Ground-state bootstrap of three coupled Kerr oscillators with one-photon driving

Bosonic modes a, b and c have, with no cut-off on the number of quanta,
  H = a†²a² − 3(a† + a) + b†²b² − 3(b† + b) + c†²c² − 3(c† + c) + 0.25(a†b† + ab) + 0.25(a†c† + ac).
Bound its lowest eigenvalue E₀ on both sides.

Bounds, including derived ones, are rounded outwards (lower ones down, upper ones up). Widths and growth factors come from the printed numbers, and keep two significant digits.

Means are taken in a ground state, averaged over (b, c) → (c, b) and complex conjugation, so they are real. The equations of motion are
  [a, H] = 2a†a² + 0.25b† + 0.25c† − 3
  [b, H] = 2b†b² + 0.25a† − 3
  [c, H] = 2c†c² + 0.25a† − 3
Stationarity, ⟨[O, H]⟩ = 0, gives
  O = a: 2⟨a†a²⟩ + 0.25⟨b⟩ + 0.25⟨c⟩ − 3 = 0
  O = b: 2⟨b†b²⟩ + 0.25⟨a⟩ − 3 = 0
  O = a²: 4⟨a†a³⟩ + 2⟨a²⟩ + 0.5⟨b†a⟩ + 0.5⟨c†a⟩ − 6⟨a⟩ = 0
  O = a†b: −2⟨a†b†a²⟩ + 2⟨b†²ab⟩ + 0.25⟨a²⟩ − 0.25⟨b²⟩ − 0.25⟨bc⟩ − 3⟨a⟩ + 3⟨b⟩ = 0
  O = ab: 2⟨a†a²b⟩ + 2⟨b†ab²⟩ + 0.25⟨a†a⟩ + 0.25⟨b†b⟩ + 0.25⟨c†b⟩ − 3⟨a⟩ − 3⟨b⟩ + 0.25 = 0
No operator lowers the ground energy, so ⟨O†[H, O]⟩ ≥ 0:
  O = a: −2⟨a†²a²⟩ − 0.25⟨ab⟩ − 0.25⟨ac⟩ + 3⟨a⟩ ≥ 0
  O = a†: 2⟨a†²a²⟩ + 4⟨a†a⟩ + 0.25⟨ab⟩ + 0.25⟨ac⟩ − 3⟨a⟩ ≥ 0
  O = b: −2⟨b†²b²⟩ − 0.25⟨ab⟩ + 3⟨b⟩ ≥ 0
  O = b†: 2⟨b†²b²⟩ + 0.25⟨ab⟩ + 4⟨b†b⟩ − 3⟨b⟩ ≥ 0
  O = a†a: −0.25⟨ab⟩ − 0.25⟨ac⟩ + 3⟨a⟩ ≥ 0
  O = a†b: 2⟨a†²b†a²b⟩ − 2⟨a†b†²ab²⟩ − 0.25⟨a†a²b⟩ + 4⟨a†b†ab⟩ + 0.25⟨b†ab²⟩ + 0.25⟨b†abc⟩ − 2⟨b†²b²⟩ + 3⟨a†ab⟩ − 3⟨b†ab⟩ − 0.5⟨ab⟩ + 3⟨b⟩ ≥ 0

By themselves, squares O†O with O above degree 2 add nothing, since their leading terms can't cancel. They count in the rows that impose both ⟨O†O⟩ ≥ 0 and ⟨O†[H, O]⟩ ≥ 0. The table has the least and greatest ⟨H⟩ that the constraints allow, for all O up to a degree, from exactly checked semidefinite duals. The width between them is relative to 1.08, the best upper bound's gain over the best coherent state, whose energy is about −14.205.

constraints | free moments | lower | upper | width | seconds
squares only | 64 | −15.2834 | none | — | 0.08
both, degree 2 | 110 | −15.2834 | −15.056 | 0.21 | 0.4
both, degree 3 | 410 | −15.28189847 | −15.2818950 | 3.2×10⁻⁶ | 32

A trial state with 18 oscillator states a mode gives E₀ ≤ −15.28189753. With constraints left out at degree 3, each bound's distance from the opposite end of the best interval, [−15.28189847, −15.28189753], grows by the factor in brackets:

restriction | lower | upper
O above degree 2 only annihilates | −15.28290 (×1100) | −15.271 (×3100)
O above degree 2 has at most one creation operator | −15.28231 (×440) | −15.2794 (×720)
no O above degree 2 mixes modes | −15.281958 (×64) | −15.28156 (×98)
⟨O†[H, O]⟩ ≥ 0 only to degree 2, stationarity kept | −15.281963 (×70) | −15.2800 (×550)
⟨O†O⟩ only to degree 2 | −15.28281 (×970) | −15.2739 (×2300)

With ⟨H⟩ at most the trial state's energy, the constraints bound other means, beside uncertified values.

mean of | certified at degree 3 | an optimum with squares only
a†a | [1.33061, 1.33062] | 1.33
b†b | [1.41867, 1.41869] | 1.42
a†²a² | [1.16262, 1.16263] | 1.16
a† + a | [2.21325, 2.21326] | 2.21
a†² + a² | [1.88955, 1.88956] | 1.89
a†b + b†a | [2.58242, 2.58243] | 2.58
a†b† + ab | [2.45963, 2.45965] | 2.46
a†b†ab | [1.83717, 1.83719] | 1.84

The best coherent state, rounded to a = 1.1, b = 1.1 and c = 1.1, gives E₀ ≤ −14.197. The ratio ⟨a†²a²⟩/⟨a†a⟩² is in [0.6566, 0.6567], so the number distribution is narrower than Poisson's. The variance of a + a† is in [0.6522, 0.6524], below the vacuum's 1. The covariance of a†a and b†b is negative, in [−0.05057, −0.05050].